Where Temple's bound loses for ¹A′, ³A′ and ³A″ in LiH₂³⁺ (triangle with sides R and 3R/2 at 90°, R = 1.25 bohr)

Two electrons move in the continuum around fixed nuclei: Li is a distance R from H(1) and H(2) is 3R/2 from it, at an angle of 90°, where R = 1.25. In atomic units Ĥ = h₁ + h₂ + 1/r₁₂, with h = −∇²/2 − 3/r_Li − 1/r_H(1) − 1/r_H(2). Energies omit the nuclear repulsion, 3/1.25 + 1/1.875 + 3/2.253 ≈ 4.265. The point group is Cs, with Li at (0.63, 0, 0), H(1) at (−0.38, −0.75, 0) and H(2) at (−1.50, 0.75, 0). In each of the sectors ¹A′ (totally symmetric), ³A′ and ³A″ (transforming like z), the levels are E₀ ≤ E₁ ≤ …, with each multiplet counted once. How is a trial function's residual spread over kinetic energy, and what does weighting it gain?

Bounds are rounded outwards (lower ones and ρ down, upper ones up), and gaps and percentages come from the printed numbers. Gaps, w and w·m are rounded up, and shares of ‖r‖² down.

Certified lower bounds on the levels of h include −5.763 (1a′), −2.846 (2a′), −2.336 (3a′), −2.153 (1a″), −1.913 (4a′), −1.322 (2a″) and −1.222 (3a″). Their sums bound the levels of Ĥ, as the repulsion is positive. Bazley's projection, 1/r₁₂ ≥ (Q r₁₂ Q)⁻¹ with Q spanned by the pairs of 25 orbitals, restores part of it:

sector | some low configurations without repulsion | Bazley's E₀ ≥ | Bazley's E₁ ≥
¹A′ | (1a′)² −11.526, 1a′ 2a′ −8.609, 1a′ 3a′ −8.099 | −9.952 | −7.824
³A′ | 1a′ 2a′ −8.609, 1a′ 3a′ −8.099, 1a′ 4a′ −7.676 | −7.935 | −7.469
³A″ | 1a′ 1a″ −7.916, 1a′ 2a″ −7.085, 1a′ 3a″ −6.985 | −7.236 | −6.703

For a normalized ψ of K symmetrized correlated Gaussians, λ = ⟨Ĥ⟩ is an upper bound and r = (Ĥ − λ)ψ is the residual. If λ < ρ ≤ E₁, then (Ĥ − E₀)(Ĥ − ρ) ≥ 0, which gives Temple's E₀ ≥ λ − ‖r‖²/(ρ − λ). Even with half its kinetic energy, h is certified to stay above −11. So with T the electrons' kinetic energy and any s > 0, Ĥ + c ≥ (T + s)/2 for c = 22 + s/2. Dividing the product by Ĥ + c discounts the residual's short wavelengths, and gives the weighted bound E₀ ≥ λ − μ(ρ + c)/(ρ − λ) for a certified μ ≥ 2⟨r|(T + s)⁻¹|r⟩. Both norms are rounded up far enough to cover the rounding of λ.

Both norms come from m(t) = ⟨r|exp(−tT)|r⟩, in which kinetic energies above about 1/t are damped: ‖r‖² = m(0), and μ must be at least 2∫exp(−st)m(t)dt over t > 0. That integrand is convex, so trapezoids overestimate it, and any μ ≥ Σ w·m will do. The weight w is exp(−st) times the lengths of the intervals beside t, with 2/s for the unbounded one. Each sector's first table has m for several bases, and that sum for the largest, all rounded up. Its second compares some smaller bases' gaps with their error, estimated by the height δ of their λ above the best one.

¹A′ has ρ = −7.824, s = 5 and c = 24.5:

t | m, K = 16 | m, K = 64 | m, K = 256 | w | w·m
0 | 6.31 | 1.18 | 0.314 | 2.00×10⁻⁷ | 6.28×10⁻⁸
2×10⁻⁷ | not computed | not computed | 0.0410 | 1.00×10⁻⁶ | 4.10×10⁻⁸
1×10⁻⁶ | not computed | not computed | 0.00726 | 4.80×10⁻⁶ | 3.49×10⁻⁸
5×10⁻⁶ | not computed | 0.122 | 0.00174 | 1.90×10⁻⁵ | 3.31×10⁻⁸
2×10⁻⁵ | not computed | 0.0539 | 0.000687 | 9.50×10⁻⁵ | 6.53×10⁻⁸
0.0001 | 0.920 | 0.0214 | 0.000240 | 0.000480 | 1.16×10⁻⁷
0.0005 | 0.322 | 0.00607 | 8.21×10⁻⁵ | 0.00190 | 1.56×10⁻⁷
0.002 | 0.132 | 0.00194 | 3.01×10⁻⁵ | 0.00941 | 2.84×10⁻⁷
0.01 | 0.0321 | 0.000511 | 7.05×10⁻⁶ | 0.0457 | 3.23×10⁻⁷
0.05 | 0.00741 | 8.92×10⁻⁵ | 1.08×10⁻⁶ | 0.148 | 1.60×10⁻⁷
0.2 | 0.00172 | 1.30×10⁻⁵ | 1.32×10⁻⁷ | 0.203 | 2.68×10⁻⁸

The sum is at most 1.31×10⁻⁶. With μ = 1.31×10⁻⁶ and λ = −9.8205070 the gap is 1.31×10⁻⁶·16.676/1.9965070 ≤ 0.0000110, against Temple's 0.314/1.9965070 ≤ 0.158. So E₀ ∈ [−9.8205180, −9.8205070].

K | λ | δ | ‖r‖² | μ | Temple gap/δ | weighted gap/δ
4 | −9.759 | 0.0615 | 22.9 | 0.121 | 192 | 17
8 | −9.806 | 0.0145 | 13.2 | 0.0301 | 459 | 17
16 | −9.8176 | 0.00291 | 6.31 | 0.00584 | 1088 | 17
32 | −9.82014 | 0.000367 | 3.62 | 0.000889 | 4941 | 20
64 | −9.820471 | 3.60×10⁻⁵ | 1.18 | 9.25×10⁻⁵ | 16418 | 21

³A′ has ρ = −7.469, s = 5 and c = 24.5:

t | m, K = 16 | m, K = 64 | m, K = 256 | w | w·m
0 | 8.92 | 1.61 | 0.350 | 1.00×10⁻⁶ | 3.50×10⁻⁷
1×10⁻⁶ | not computed | not computed | 0.0364 | 5.00×10⁻⁶ | 1.82×10⁻⁷
5×10⁻⁶ | not computed | not computed | 0.0123 | 1.90×10⁻⁵ | 2.34×10⁻⁷
2×10⁻⁵ | not computed | 0.253 | 0.00475 | 9.50×10⁻⁵ | 4.52×10⁻⁷
0.0001 | 3.76 | 0.104 | 0.00171 | 0.000480 | 8.21×10⁻⁷
0.0005 | 1.46 | 0.0344 | 0.000557 | 0.00190 | 1.06×10⁻⁶
0.002 | 0.597 | 0.0130 | 0.000212 | 0.00941 | 2.00×10⁻⁶
0.01 | 0.169 | 0.00370 | 6.28×10⁻⁵ | 0.0457 | 2.87×10⁻⁶
0.05 | 0.0353 | 0.000794 | 1.27×10⁻⁵ | 0.148 | 1.88×10⁻⁶
0.2 | 0.00680 | 0.000134 | 1.88×10⁻⁶ | 0.203 | 3.82×10⁻⁷

The sum is at most 1.03×10⁻⁵. With μ = 1.03×10⁻⁵ and λ = −7.924594 the gap is 1.03×10⁻⁵·17.031/0.455594 ≤ 0.000386, against Temple's 0.350/0.455594 ≤ 0.769. So E₀ ∈ [−7.924980, −7.924594].

K | λ | δ | ‖r‖² | μ | Temple gap/δ | weighted gap/δ
2 | −7.631 | 0.294 | 25.1 | 0.378 | 527 | 135
4 | −7.789 | 0.136 | 17.9 | 0.148 | 411 | 58
8 | −7.869 | 0.0556 | 12.8 | 0.0824 | 576 | 63
16 | −7.910 | 0.0146 | 8.92 | 0.0255 | 1385 | 67

³A″ has ρ = −6.703, s = 5 and c = 24.5:

t | m, K = 16 | m, K = 64 | m, K = 256 | w | w·m
0 | 5.84 | 1.23 | 0.390 | 5.00×10⁻⁶ | 1.95×10⁻⁶
5×10⁻⁶ | not computed | not computed | 0.0122 | 2.00×10⁻⁵ | 2.44×10⁻⁷
2×10⁻⁵ | not computed | 0.0877 | 0.00543 | 9.50×10⁻⁵ | 5.16×10⁻⁷
0.0001 | 1.52 | 0.0301 | 0.00200 | 0.000480 | 9.60×10⁻⁷
0.0005 | 0.341 | 0.0111 | 0.000812 | 0.00190 | 1.55×10⁻⁶
0.002 | 0.124 | 0.00464 | 0.000358 | 0.00941 | 3.37×10⁻⁶
0.01 | 0.0431 | 0.00154 | 0.000128 | 0.0457 | 5.85×10⁻⁶
0.05 | 0.0106 | 0.000358 | 3.42×10⁻⁵ | 0.148 | 5.07×10⁻⁶
0.2 | 0.00228 | 6.43×10⁻⁵ | 6.48×10⁻⁶ | 0.203 | 1.32×10⁻⁶

The sum is at most 2.09×10⁻⁵. With μ = 2.09×10⁻⁵ and λ = −7.224562 the gap is 2.09×10⁻⁵·17.797/0.521562 ≤ 0.000714, against Temple's 0.390/0.521562 ≤ 0.748. So E₀ ∈ [−7.225276, −7.224562].

K | λ | δ | ‖r‖² | μ | Temple gap/δ | weighted gap/δ
2 | −7.035 | 0.190 | 22.5 | 0.314 | 357 | 89
4 | −7.169 | 0.0556 | 16.1 | 0.0920 | 621 | 63
8 | −7.207 | 0.0176 | 7.07 | 0.0209 | 797 | 42

At most 2.72 m(t) of ‖r‖² can lie at kinetic energies T < 1/t, so the rest lies higher. That share is shown for the largest basis, using a lower bound on its ‖r‖². The table also gives the factors by which the error and the two norms fall as K grows, and the enclosure's width relative to the ionization energy (the ion's ground energy, from a separate trial function, less this level's upper bound: −5.762 + 9.820 = 4.058 for ¹A′, −5.762 + 7.924 = 2.162 for ³A′, −5.762 + 7.224 = 1.462 for ³A″).

sector | share of ‖r‖² | K | δ falls by | μ by | ‖r‖² by | width | seconds for the largest basis
¹A′ | 1 − 2.72·0.00726/0.312 ≥ 93% at T > 1000000 | 16 → 64 | 81 | 63 | 5.3 | 0.00027% | 54
³A′ | 1 − 2.72·0.0364/0.349 ≥ 71% at T > 1000000 | 4 → 16 | 9.3 | 5.8 | 2.0 | 0.018% | 53
³A″ | 1 − 2.72·0.0122/0.389 ≥ 91% at T > 200000 | 2 → 8 | 11 | 15 | 3.2 | 0.049% | 79